The low levels of Li₂H₁₀¹⁵⁺ as a bicapped pentagonal antiprism

Nuclei 1–5 (charge 1) are at height z = 0.32, 0.68 from the z axis, at azimuths 0°, 72°, …, 288°; nuclei 6–10 (charge 1) are at height z = −0.32, 0.68 from the z axis, at azimuths 36°, 108°, …, 324°; nucleus 11 (charge 3) is at (0,0,0.96); nucleus 12 (charge 3) is at (0,0,−0.96). They are held fixed. An electron in ℝ³, at distances r₁, …, r₁₂ from them, has H = −½Δ − 1/r₁ − … − 1/r₁₀ − 3/r₁₁ − 3/r₁₂ in atomic units. Which levels lie below −8.82, and in what order?

Bounds are rounded outwards (lower ones down, upper ones up). Gaps come from the printed bounds.

The point group D₅d makes the sites within {1–10} and {11,12} equivalent. Its 8 symmetry sectors are named here by a function that belongs to each, about the centroid, (s) being the invariant one and φ the azimuth; (x,y), (xy), (xz) and (xyz) are 2-fold. The second level of (s) is called 2(s). One s orbital on each of the 12 sites spans 2×(s), (x,y), 2×(z), (xy), (xz) and (xyz), and the 36 p orbitals span 3×(s), 4×(x,y), 3×(z), 3×(xy), 4×(xz), 3×(xyz), (sin 5φ) and (z sin 5φ).

The table gives the distances Rᵢⱼ and, from their unrounded values, the potential of the other charges Zⱼ and ⟨H⟩ (rounded up) in each nucleus's own 1s orbital.
site | to 1–10 | to 11,12 | Σ Zⱼ/Rᵢⱼ | 1s energy
1 | 0.766 (×2), 0.799 (×2), 1.27 (×2), 1.29 (×2), 1.50 | 0.934, 1.45 | 14.2 | −10.9
11 | 0.934 (×5), 1.45 (×5) | 1.92 | 10.4 | −14.7

By Birman–Schwinger, the levels below −(4.2)²/2 are as many as the eigenvalues above 4.2 of Σ ZᵢPᵢₙ/n, where Zᵢ is site i's charge and Pᵢₙ projects on its shell n of Sturmians (hydrogen orbitals with exponent 4.2) in the inner product of −½Δ + 8.82. Past shell N, replacing 1/n by 0 can only lower that count, and by 1/(N+1) only raise it. The larger count is finite once 16/(N+1) < 4.2, from N = 3 on. Interval arithmetic gives these numbers of levels in each sector, and of states in all:
N | (s) | (x,y) | (z) | (xy) | (xz) | others | states | time
2 | ≥1 | ≥0 | ≥0 | ≥0 | ≥0 | ≥0 | ≥1 | 10 ms
3 | 1–8 | 0–6 | 1–7 | 0–4 | 0–4 | 0–3 | 2–49 | 40 ms
4 | 2–4 | 1–2 | 1–3 | 0–1 | 0–1 | 0 | 5–15 | 60 ms
6 | 3 | 1 | 1–2 | 1 | 1 | 0 | 10–11 | 0.1 s
8 | 3 | 1 | 2 | 1 | 1 | 0 | 11 | 0.3 s
So exactly 11 states, not counting spin, lie below −8.82.

Moving the exponent from 4.2 until a count changes encloses each level E.
level | N=4 (0.2 s) | N=8 (0.5 s) | N=13 (6.2 s) | functions | last gap/(−E)
1(s) | [−17.6, −15.3] | [−16.74, −16.62] | [−16.703, −16.672] | 588 | 0.2%
2(s) | [−15.0, −8.8] | [−13.21, −12.63] | [−13.05, −12.91] | 588 | 1%
3(s) | [−10.2, −7.3] | [−9.724, −9.685] | [−9.7167, −9.7123] | 588 | 0.05%
1(x,y) | [−13.4, −11.1] | [−13.087, −13.056] | [−13.0791, −13.0724] | 983 | 0.05%
1(z) | [−17.1, −12.1] | [−15.37, −14.98] | [−15.251, −15.158] | 588 | 0.6%
2(z) | [−11.9, −5.0] | [−9.78, −9.17] | [−9.61, −9.48] | 588 | 1%
1(xy) | [−10.3, −6.6] | [−9.770, −9.723] | [−9.7603, −9.7536] | 977 | 0.07%
1(xz) | [−11.0, −6.8] | [−10.316, −10.253] | [−10.3031, −10.2946] | 983 | 0.08%
Of 24 pairs of levels in different sectors, these columns order 10, 20 and 24. N = 13 proves 1(s) < 1(z) < 1(x,y) < 2(s) < 1(xz) < 1(xy) < 3(s) < 2(z).

The first excitation, to 1(z), costs between 1.42 and 1.55.

With all lengths times 0.5, N = 13 gives 1(s) in [−29.296, −29.283], 1(z) in [−23.090, −23.051], 1(x,y) in [−19.8273, −19.8226], 2(s) in [−15.954, −15.905], 1(xz) in [−13.1621, −13.1579], 1(xy) in [−12.3292, −12.3266], 3(s) in [−13.764, −13.751] and 2(z) in [−11.020, −11.006]. So on the way 1(xz) crosses 3(s) and 1(xy) crosses 3(s).